Free energy of the Ising antiferromagnet in a field on the medial trellis lattice

The infinite medial trellis lattice has sites A to E in each cell (x,y). The bonds are A–B, A–B(1,0), A–D(1,−1), A–E(0,−1), B–C, B–C(−1,0), C–D, C–E, D–E, D–E(−1,0) and their translates, where a bare letter means cell 0. Each site has a spin + or −, and δᵢⱼ is 1 for equal spins and 0 otherwise, while uᵢ is 1 for + and 0 for −. The Boltzmann weight has a factor (2/3)^δᵢⱼ for each bond and (5/2)^uᵢ for each site. Up to a shift of the energy's zero, that is H = −ΣJσᵢσⱼ − hΣσᵢ with βJ = −0.203 and βh = 0.458. Z sums these weights on a box of N sites with free boundaries. Bound p = lim (ln Z)/N, which is −βf per site.

Bounds are rounded outwards (lower ones down, upper ones up). Gaps and percentages come from the printed numbers.

Give the states +, − independent probabilities (5/8, 3/8) on every site. By Gibbs–Bogoliubov, p is at least any state's entropy plus its mean log weight, here 0.6616 + (17/16) ln(2/3) + (5/8) ln(5/2), so p ≥ 0.8034.

Order the sites by y, then x, then letter, and write the weight as a product of one factor W per site, which depends on that site and on a few earlier ones, its shield. Summing over the last site turns its W into a number R(shield), and so on backwards, so each site multiplies Z by between min R and max R. Moving a positive factor from some sites in one W to their translates in another leaves p unchanged, and can make R more even. Each site is numbered 0, and its shield 1, 2, … is the first k of its list, but always includes those before the semicolon, with which it interacts.
A: D(1,−1), E(0,−1); A(−1,0), C(−1,0), D(2,−1), E(1,−1), E(−1,0), D(3,−1), E(2,−1)
B: A, C(−1,0), A(−1,0); E(−1,0), D(2,−1), E(1,−1), D(3,−1), E(2,−1), D(−1,0)
C: B; E(−1,0), A, D(2,−1), E(1,−1), D(3,−1), E(2,−1), D(−1,0), E(−2,0)
D: C, E(−1,0); D(−1,0), E(−2,0), A, D(2,−1), E(1,−1), D(−2,0), E(−3,0)
E: D, C; A, E(−1,0), D(2,−1), E(1,−1), D(3,−1), E(2,−1), D(−1,0)

With nothing moved, only the sites that interact with site 0 matter.
A: W = (2/3)^(δ₀₁ + δ₀₂) · (5/2)^u₀, so R(++) = 10/9 + 1 = 19/9, R(+−) = R(−+) = 5/3 + 2/3 = 7/3, R(−−) = 5/2 + 4/9 = 53/18.
B: W = (2/3)^(δ₀₁ + δ₀₂ + δ₀₃) · (5/2)^u₀, so R(+++) = 20/27 + 1 = 47/27, R(++−) = R(+−+) = R(−++) = 10/9 + 2/3 = 16/9, R(+−−) = R(−+−) = R(−−+) = 5/3 + 4/9 = 19/9, R(−−−) = 5/2 + 8/27 = 151/54.
C: W = (2/3)^δ₀₁ · (5/2)^u₀, so R(+) = 5/3 + 1 = 8/3, R(−) = 5/2 + 2/3 = 19/6.
D: W = (2/3)^(δ₀₁ + δ₀₂) · (5/2)^u₀, so R(++) = 10/9 + 1 = 19/9, R(+−) = R(−+) = 5/3 + 2/3 = 7/3, R(−−) = 5/2 + 4/9 = 53/18.
E: W = (2/3)^(δ₀₁ + δ₀₂) · (5/2)^u₀, so R(++) = 10/9 + 1 = 19/9, R(+−) = R(−+) = 5/3 + 2/3 = 7/3, R(−−) = 5/2 + 4/9 = 53/18.
Hence 19/9 × 47/27 × 8/3 × 19/9 × 19/9 ≤ e^(5p) ≤ 53/18 × 151/54 × 19/6 × 53/18 × 53/18, and 0.755 ≤ p ≤ 1.085.

At k = 1, move factors from 1 of A to 0 of D; 2 of A to 0 of E; 1 of B to 0 of A; 3 of B to 0 of A; 2 of B to 0 of C; 1 of D to 0 of C; 2 of D to 0 of E; 2 of E to 0 of C and 1 of E to 0 of D.
A: W = (2/3)^(δ₀₁ + δ₀₂) · (5/2)^u₀ · (9/8)^(u₁ + u₂) · (6/7)^(2u₀), so R(++) = 1.033 + 1.266 = 2.299, R(+−) = R(−+) = 1.378 + 0.750 = 2.128, R(−−) = 1.837 + 0.444 = 2.281.
B: W = (2/3)^(δ₀₁ + δ₀₂ + δ₀₃) · (5/2)^u₀ · (7/6)^(u₁ + u₂ + u₃), so R(+++) = 1.176 + 1.588 = 2.764, R(++−) = R(+−+) = R(−++) = 1.5123 + 0.9074 ≈ 2.420, R(+−−) = R(−+−) = R(−−+) = 1.944 + 0.519 = 2.463, R(−−−) = 2.500 + 0.296 = 2.796.
C: W = (2/3)^δ₀₁ · (5/2)^u₀ · (6/7)^u₀ · (7/8)^(2u₀), so R(+) = 35/32 + 1 = 67/32, R(−) = 105/64 + 2/3 = 443/192.
D: W = (2/3)^(δ₀₁ + δ₀₂) · (5/2)^u₀ · (8/9)^u₀ · (8/7)^(−u₀ + u₁ + u₂), so R(++) = 1.129 + 1.306 = 2.435, R(+−) = R(−+) = 1.481 + 0.762 = 2.243, R(−−) = 1.9444 + 0.4444 ≈ 2.389.
E: W = (2/3)^(δ₀₁ + δ₀₂) · (5/2)^u₀ · (8/9)^u₀ · (7/8)^(u₀ − u₁ − u₂), so R(++) = 1.129 + 1.306 = 2.435, R(+−) = R(−+) = 1.481 + 0.762 = 2.243, R(−−) = 1.9444 + 0.4444 ≈ 2.389.
Hence, rounding outwards, 2.127 × 2.419 × 67/32 × 2.243 × 2.243 ≤ e^(5p) ≤ 2.299 × 2.797 × 443/192 × 2.435 × 2.435, and 0.798 ≤ p ≤ 0.896.

Next, arbitrary moved factors are optimized for each side separately, the lower one by a local search. The upper bound is then the Markov entropy decomposition, which replaces the entropy per site by that of a site given its shield. Gaps are relative to Δ = p − 0.7458, the gain over uniformly random states, which is 0.0909 at the midpoint of the best bounds.
k | shield states | p ≥ | p ≤ | gap/Δ | time
1 | 22 | 0.824 | 0.861 | 41% | 0.2 s
2 | 24 | 0.827 | 0.857 | 33% | 0.2 s
3 | 40 | 0.830 | 0.845 | 17% | 0.3 s
4 | 80 | 0.8344 | 0.8388 | 4.8% | 0.3 s
5 | 160 | 0.8353 | 0.8381 | 3.1% | 0.3 s
6 | 320 | 0.83638 | 0.83715 | 0.85% | 0.5 s
7 | 640 | 0.83660 | 0.83689 | 0.32% | 1 s
8 | 1,280 | 0.83663 | 0.83685 | 0.24% | 4 s
9 | 2,560 | 0.836711 | 0.836770 | 0.065% | 13 s

The Bethe approximation, 0.8391, lies 2.6% of Δ above the best upper bound. At k = 6, the upper bound is 1.085 with nothing moved, 0.8785 with one-site factors, 0.83794 with pairs, 0.83716 with triples and 0.83715 with four-site factors, as with all factors.

The local distribution that attains the k = 9 upper bound has, uncertified, ⟨δᵢⱼ⟩ = 0.447 and ⟨uᵢ⟩ = 0.616, against 0.531 and 0.625 in the product state. With the weight (5/2)^(uᵢ) changed to w^(uᵢ), w = 125/51 gives p ≤ 0.824606 and w = 51/20 gives p ≤ 0.848984. As p is convex in ln w, with slope ⟨uᵢ⟩, chords to p ≥ 0.836711 prove 0.6112 ≤ ⟨uᵢ⟩ ≤ 0.6198, averaged over sites.